Symmetry sectors of spinless fermions on a graph of six sites and ten bonds

The bonds ⟨ij⟩ are 1–2, 1–3, 2–3, 2–4, 2–5, 2–6, 3–4, 3–5, 3–6, 5–6. N fermions have H = Σ [V nᵢnⱼ − t(cᵢ†cⱼ + cⱼ†cᵢ)]. Enclose the lowest eigenvalue E₀, and find its symmetry, for
  (a) N = 3; t = 1 on 5–6 and −2 elsewhere; V = 4 on 2–3, 2 on 1–2, 1–3, 2–4, 3–4 and 1 elsewhere
  (b) N = 3; t = −1 on 2–5, 2–6, 3–5, 3–6 and −2 elsewhere; V = −4 on 1–2, 1–3, 2–4, 3–4 and −1 elsewhere

Bounds are rounded outwards (lower ones down, upper ones up).

(a) Label each site by its occupation, and order the creation operators by site. A symmetry relabels them, and reordering gives a sign. Split the 20 states by their signs under the site swap (1 4)(2 3)(5 6), the site swap (1 4)(2 3) and the site swap (1 4)(5 6). In a sector, the amplitudes of a few configurations fix the rest, and each row below gives Hψ at one of them.

Sector (+ + +), on 110010: one level, 4.

Sector (+ + −), on 111000, 110100, 110010: [[8, 4, 8], [4, 2, 0], [2, 0, 0]]. Each diagonal entry, less the sizes of the rest of its row, gives the start of a Gershgorin disc: −4, −2, −2. So no level is below −4.

Sector (+ − +), on 110010, 100110, 100011: [[6, 2, −2], [8, 1, 0], [−8, 0, 1]]. Its characteristic polynomial is x³ − 8x² − 19x + 26 = (x − 1)(x² − 7x − 26). The lowest root is 7/2 − 3√17/2 ≈ −2.6847.

Sector (+ − −), on 110010, 011010, 010011: [[2, −2, 0], [−8, 7, −4], [0, −4, 1]]. Its polynomial is x³ − 10x² − 9x + 34. At x = −2.1 − u, it is −(u³ + 16.3u² + 46.23u + 0.461), which has no zero for u ≥ 0, and at x = −2 it has the other sign, 4. So the lowest root lies between −2.1 and −2.

Sector (− + +), on 110010: one level, 2.

Sector (− + −), on 110010, 100011, 010011: [[6, −2, 0], [−8, 1, 4], [0, 4, 5]]. Its polynomial is x³ − 12x² + 9x + 146. At x = −2.9 − u, it is −(u³ + 20.7u² + 103.83u + 5.409), and at x = −2.8 it is 4.768. So the lowest root lies between −2.9 and −2.8.

Sector (− − +), on 111000, 110010, 011010: [[8, 8, 0], [2, 0, −2], [0, −8, 5]]. Gershgorin's discs start at 0, −4, −3. So no level is below −4.

Sector (− − −), on 110100, 110010, 100110: [[6, 0, −4], [0, 4, 2], [−4, 8, −1]]. Its polynomial is x³ − 9x² − 18x + 184. At x = −4.44 − u, it is −(u³ + 22.32u² + 121.0608u + 1.03…), and at x = −4.43 it is about 0.18. So the lowest root lies between −4.44 and −4.43.

So −4.44 ≤ E₀ ≤ −4.43, in sector (− − −). Every level of the other sectors is at least 0.43 higher. A bound from the fully symmetric sector alone would have been false.

(b) Split the 20 states by their signs under the site swap (1 4)(2 3)(5 6), the site swap (1 4)(2 3) and the site swap (1 4)(5 6).

Sector (+ + +), on 110010: one level, −1.

Sector (+ + −), on 111000, 110100, 110010: [[−9, 4, 4], [4, −10, 0], [1, 0, −5]]. Its polynomial is x³ + 24x² + 165x + 330. At x = −13.74 − u, it is −(u³ + 17.22u² + 71.8428u + 0.139…), and at x = −13.73 it is about 0.58. So the lowest root lies between −13.74 and −13.73.

Sector (+ − +), on 110010, 100110, 100011: [[−5, 2, −1], [8, −2, 0], [−4, 0, −1]]. Gershgorin's discs start at −8, −10, −5. So no level is below −10.

Sector (+ − −), on 110010, 011010, 010011: [[−9, −2, 0], [−8, −5, −2], [0, −2, −5]]. Its polynomial is x³ + 19x² + 95x + 109. At x = −11.7 − u, it is −(u³ + 16.1u² + 61.07u + 3.203), and at x = −11.6 it is 2.744. So the lowest root lies between −11.7 and −11.6.

Sector (− + +), on 110010: one level, −9.

Sector (− + −), on 110010, 100011, 010011: [[−5, −1, 0], [−4, −1, 4], [0, 4, −1]]. Gershgorin's discs start at −6, −9, −5. So no level is below −9.

Sector (− − +), on 111000, 110010, 011010: [[−9, 4, 0], [1, −5, −2], [0, −8, −1]]. Gershgorin's discs start at −13, −8, −9. So no level is below −13.

Sector (− − −), on 110100, 110010, 100110: [[−6, 0, −2], [0, −1, 2], [−2, 8, 2]]. Gershgorin's discs start at −8, −3, −8. So no level is below −8.

So −13.74 ≤ E₀ ≤ −13.73, in sector (+ + −). Every level of the other sectors is at least 0.73 higher. A bound from the fully symmetric sector alone would have been false.